Two-mode Dicke model of 50 + 1 qubits with a direct dipole coupling

Qubits with Pauli matrices X, Y, Z form groups of N = 50 and 1, and Σₛ sums over group s. They couple to two untruncated modes through q = a + a†, q′ = b + b† and yₛ = ΣₛXᵢ/√Nₛ. In units of a's quantum,
H = a†a + 4b†b + 0.5Σ₁Zᵢ + Σ₂Zᵢ + 0.5qy₁ + 0.2qy₂ + 0.3q′y₂ + 0.25y₁².
Enclose the ground energy E over all spin sectors, and ⟨q²⟩.

Bounds and percentage ranges are rounded outwards (lower ends down, upper ends up), and product states' energies are rounded up. Gaps and percentage errors come from the printed numbers.

With |A|² = A†A, a†a = |a − a†|²/4 + q²/4 − 1/2, so the commuting coordinates x = (q, q′, y₁, y₂) have the potential xᵀKx/4, with K = [1, 0, 1, 0.4; 0, 4, 0, 0.6; 1, 0, 1, 0; 0.4, 0.6, 0, 0]. The qubits' splittings are Δ = 1, 2. If each group were an oscillator (Holstein–Primakoff), the squared frequencies would be the eigenvalues of diag(1, 4, 1, 2)(K + diag(0, 0, 1, 2)), so z⁴ − 23z³ + 121.8z² − 197.6z + 50.88 = 0 and z ≈ 0.315, 2.55, 3.90, 16.2. The unrounded roots estimate E as (Σ√z − 8)/2 − 26 ≈ −25.91884. A product state with ⟨X⟩ = 0, 0, and each mode in its best Gaussian state, gives E ≤ −25.75000. Ritz's method on 15872 permutation-symmetric states about it gives E ≤ −25.91740, a gain of C ≈ 0.167.

From below, subtract |A|²/4 for one operator A on each mode and each qubit, as if the ground state were a Gaussian in x.
For a: A = (a − a†) + 0.866q − 0.005q′ + 0.458y₁ + 0.145y₂. Its commutator leaves (0.866 − 1)/2 = −0.067.
For b: A = 2(b − b†) − 0.011q + 1.994q′ + 0.002y₁ + 0.202y₂. Its commutator leaves (3.988 − 4)/2 = −0.006.
For a qubit of group 1: A = −icY + 0.995(X − y₁/√50) + (0.456q + 0.001q′ + 1.333y₁ − 0.02y₂)/√50. Its own X has the weight 0.995 + (1.333 − 0.995)/50 = 1.00176, so c = 1/1.00176 ≈ 0.998243 makes the commutator supply 0.5Z. In the sum over the group, Σ(X − y/√N)² = N − y² and its cross terms cancel, so the group costs 50(c² + 0.995²)/4 ≤ 24.83143.
For the single qubit: A = −icY + 0.199q + 0.138q′ − 0.028y₁ + 1.429y₂, with c = 2/1.429. Adding 1.452²(y₂² − 1)/4 = 0 makes its cost (c² + 1.452²)/4 ≤ 1.01679.
Let W's rows be the linear forms in x that end each A. What is left of K is
K + diag(0, 0, 0.995², 1.452²) − WᵀW = [0.002386, −0.001654, 0.001118, 0.001401; −0.001654, 0.004894, 0.000833, 0.000755; 0.001118, 0.000833, 0.002584, −0.000142; 0.001401, 0.000755, −0.000142, 0.004034].
That is positive semidefinite, with the nonzero pivots 0.0024, 0.0037, 0.0014, 6.9e-4, so E ≥ −0.067 − 0.006 − 24.83143 − 1.01679 = −25.92122.

With more digits, and with parts of W left out:
restriction | lower bound | gap/C | time
no x in the modes' A (adiabatic) | −28.293 | 14 | 10 ms
W diagonal | −26.965 | 6.3 | 10 ms
no q or q′ in the qubits' A | −26.077 | 0.96 | 10 ms
no y in the modes' A | −26.014 | 0.58 | 10 ms
no restriction | −25.91800 | 0.0036 | 10 ms
The oscillator estimate is too low by 0.50% to 0.87% of C.

Re-optimized squares give H + 0.01q² ≥ −25.90378 and H − 0.01q² ≥ −25.9329. Subtracting E ≤ −25.9174 and dividing shows 1.362 ≤ ⟨q²⟩ ≤ 1.55 in the ground state, where a's vacuum has 1.

With one thing changed, and C taken afresh in each row:
change | product state's ⟨X⟩ | its energy | oscillator estimate | E | gap/C
mode–qubit couplings × 0.25 | 0, 0 | −25.750000 | −25.799305 | [−25.798953, −25.798911] | 8.6e-4
× 0.5 | 0, 0 | −25.750000 | −25.819381 | [−25.819071, −25.819008] | 9.1e-4
× 0.75 | 0, 0 | −25.75000 | −25.85627 | [−25.85592, −25.85575] | 0.0016
× 1.5 | 0.717, 0.931 | −27.948 | unstable | [−28.248, −28.079] | 1.3
× 2 | 0.952, 0.986 | −47.335 | unstable | [−47.488, −47.359] | 5.4
each N × 4 | 0, 0 | −103.75000 | −103.91884 | [−103.91862, −103.91844] | 0.0011
each N × 20 | 0, 0 | −519.750000 | −519.918843 | [−519.918799, −519.918761] | 2.3e-4